Two-orbital bosons with pair exchange on the square–octagon lattice at filling 1/2

Each site of the infinite square–octagon lattice (the 4.8.8 tiling, whose squares are joined by link bonds) holds any number of bosons a and b, with n = n_a + n_b. A site has 2 square bonds and 1 link bond.
H = −Σ_square K_ij − ½ Σ_link K_ij + Σ u_i, with K_ij = a_i†a_j + b_i†b_j + h.c. and u = 3.3n(n − 1) − 0.3(a†² + b†²)(a² + b²).
Bound e, the lowest energy per site at mean density ⟨n⟩ = 1/2.

Bounds and percentage ranges are rounded outwards (lower ends down, upper ends up). Gaps and other percentages come from the printed numbers.

Anderson's bound writes H as a sum of overlapping cluster Hamiltonians h, each at least its lowest level. A chemical potential handles the density: replacing u by v = u + 0.5n shifts e by 0.25. Each h conserves N = Σ n, so small N can be diagonalized (levels at or near the minimum are rounded down, to certified floors). For the tail of large N, h is bounded by a sum of one-site floors, since ±K_ij ≤ n_i + n_j, and (a†² + b†²)(a² + b²) ≤ n² gives u ≥ −3.3n + 3n².
A square bond has h = −K₁₂ + 0.4(v₁ + v₂). On |b, b⟩, |a, b⟩, |a, a⟩, |b², 0⟩, |ab, 0⟩, |a², 0⟩ (symmetrized) it is [0.4, 0, 0, −2, 0, 0; 0, 0.4, 0, 0, −2, 0; 0, 0, 0.4, 0, 0, −2; −2, 0, 0, 2.8, 0, −0.24; 0, −2, 0, 0, 3.04, 0; 0, 0, −2, −0.24, 0, 2.8]. For N = 0…2 the lowest levels are 0, −0.8001, −0.793. For whole n the floor is 1.2n² − 2.12n ≥ 1.5n − 2.44 on each end, so h ≥ 1.5N − 4.88, which is at least −0.38 from N = 3 on.
A link bond has 1/2 times the h of a square bond.
So e ≥ −0.25 − 0.8001 + 1/2 × (−0.4001) ≥ −1.251.

For the star of bonds around a site, let h be 0.57u + 0.73n at the centre, plus the mean of 0.36u + 0.67n − K over its 2 square neighbours, plus 0.07u + 0.19n − 0.25K for its link neighbour. For N = 0…5 the lowest levels are 0, −0.256, −0.2572, −0.088, 0.277, 0.861. For whole n the floor is 1.71n² − 2.401n ≥ 0.7n − 1.391 on the centre, 0.54n² − 0.759n ≥ 0.7n − 0.919 on each of 2 tips and 0.21n² − 0.291n ≥ 0.7n − 1.142 on one tip, so h ≥ 0.7N − 4.371, which is at least −0.171 from N = 6 on. The stars add up to H with u replaced by u + 1.59n, so e ≥ −0.795 − 0.2572 ≥ −1.053.

Trial states bound e from above. The best Gutzwiller product of one-site states that was found has probabilities P(0), P(1), … ≈ 0.531, 0.439, 0.030, <0.001, … with a condensate amplitude of 0.65. From its unrounded amplitudes, on-site energy 0.184 and hopping −1.057 give e ≤ −0.873. Products of clusters of 2 sites, holding 1/2 of the square bonds, give −0.894. Those of 3 sites, holding 1/2 of the square bonds and 1/3 of the link bonds, give −0.897.

In the table, a cluster's bonds first have equal weights within a class, each with its share of its ends. Then each u, n and bond gets its own weight. The chemical potential is optimized for every entry. Sectors up to the listed N (lower for a row's smaller clusters) are certified one by one, on symmetric states, which hold the lowest level by Perron–Frobenius. A double star is a bond and every bond that touches it. 'With all neighbours' adds every adjacent site, and all bonds among them. Gaps from the reweighted bounds to −0.897 are relative to T = 1.06, the size of the hopping energy in the cluster product.
clusters | sites | N ≤ | states in the largest sector | e ≥ (equal) | e ≥ (reweighted) | gap | seconds
bonds | 2, 2 | 18 | 670 | −1.251 | −1.251 | 33% | 1
pairs of adjacent bonds of one class + link bonds | 3, 2 | 5 | 136 | −1.105 | −1.087 | 18% | 0.2
stars | 4 | 6 | 952 | −1.054 | −1.053 | 15% | 0.4
4-rings + link bonds | 4, 2 | 6 | 269 | −1.099 | −1.082 | 17% | 0.2
double stars | 6, 6 | 9 | 83980 | −1.013 | −1.001 | 9.8% | 40
bonds with all neighbours | 6, 6 | 9 | 83980 | −1.008 | −0.998 | 9.5% | 38

Once averaged over the lattice's symmetries, a state has the same ⟨n⟩, ⟨u⟩ and ⟨K⟩ throughout each class, and reweighting exploits that. The optimum of the equally weighted bonds with all neighbours has these uncertified averages (leaving out a cluster whose bonds' best weights are nearly 0, where any missing share lies):
part | averages | its best share of the class's u or K
α: 2 sites of degree 3 | ⟨n⟩ = 0.50, ⟨u⟩ = 0.133 | 0.63
β: 2 sites of degree 2 | ⟨n⟩ = 0.50, ⟨u⟩ = 0.124 | 0.29
γ: 2 sites of degree 1 | ⟨n⟩ = 0.50, ⟨u⟩ = 0.093 | 0.07
1 square bond α–α | ⟨K⟩ = 0.88 | 0.37
2 square bonds α–β | ⟨K⟩ = 0.90 | 0.49
2 link bonds α–γ | ⟨K⟩ = 0.90 | 0.99
1 square bond β–β | ⟨K⟩ = 0.93 | 0.13
After reweighting, ⟨u⟩ = 0.125 to 0.126 on sites, ⟨K⟩ = 0.90 on square bonds and ⟨K⟩ = 0.88 on link bonds. Leaving the weights of n, of u or of the bonds unoptimized gives −1.002, −1.004 or −1.008. With all weights free, also making equivalent sites agree on every P(n) up to n = 4 adds nothing visible. Thus −0.998 ≤ e ≤ −0.897, and the Gutzwiller bound is too high by 2.2% to 12% of T.

With the hopping scaled by s, using reweighted stars:
s | e ≥ | Gutzwiller e ≤
1/4 | −0.231 | −0.173
1/2 | −0.490 | −0.380
3/4 | −0.766 | −0.616
5/4 | −1.346 | −1.143
3/2 | −1.644 | −1.423
2 | −2.248 | −1.999
As e is concave in s, the true hopping energy at s = 1 is at least (−2.248 + 0.897)/1 = −1.351 and at most (−0.897 + 0.231)/0.75 = −0.888.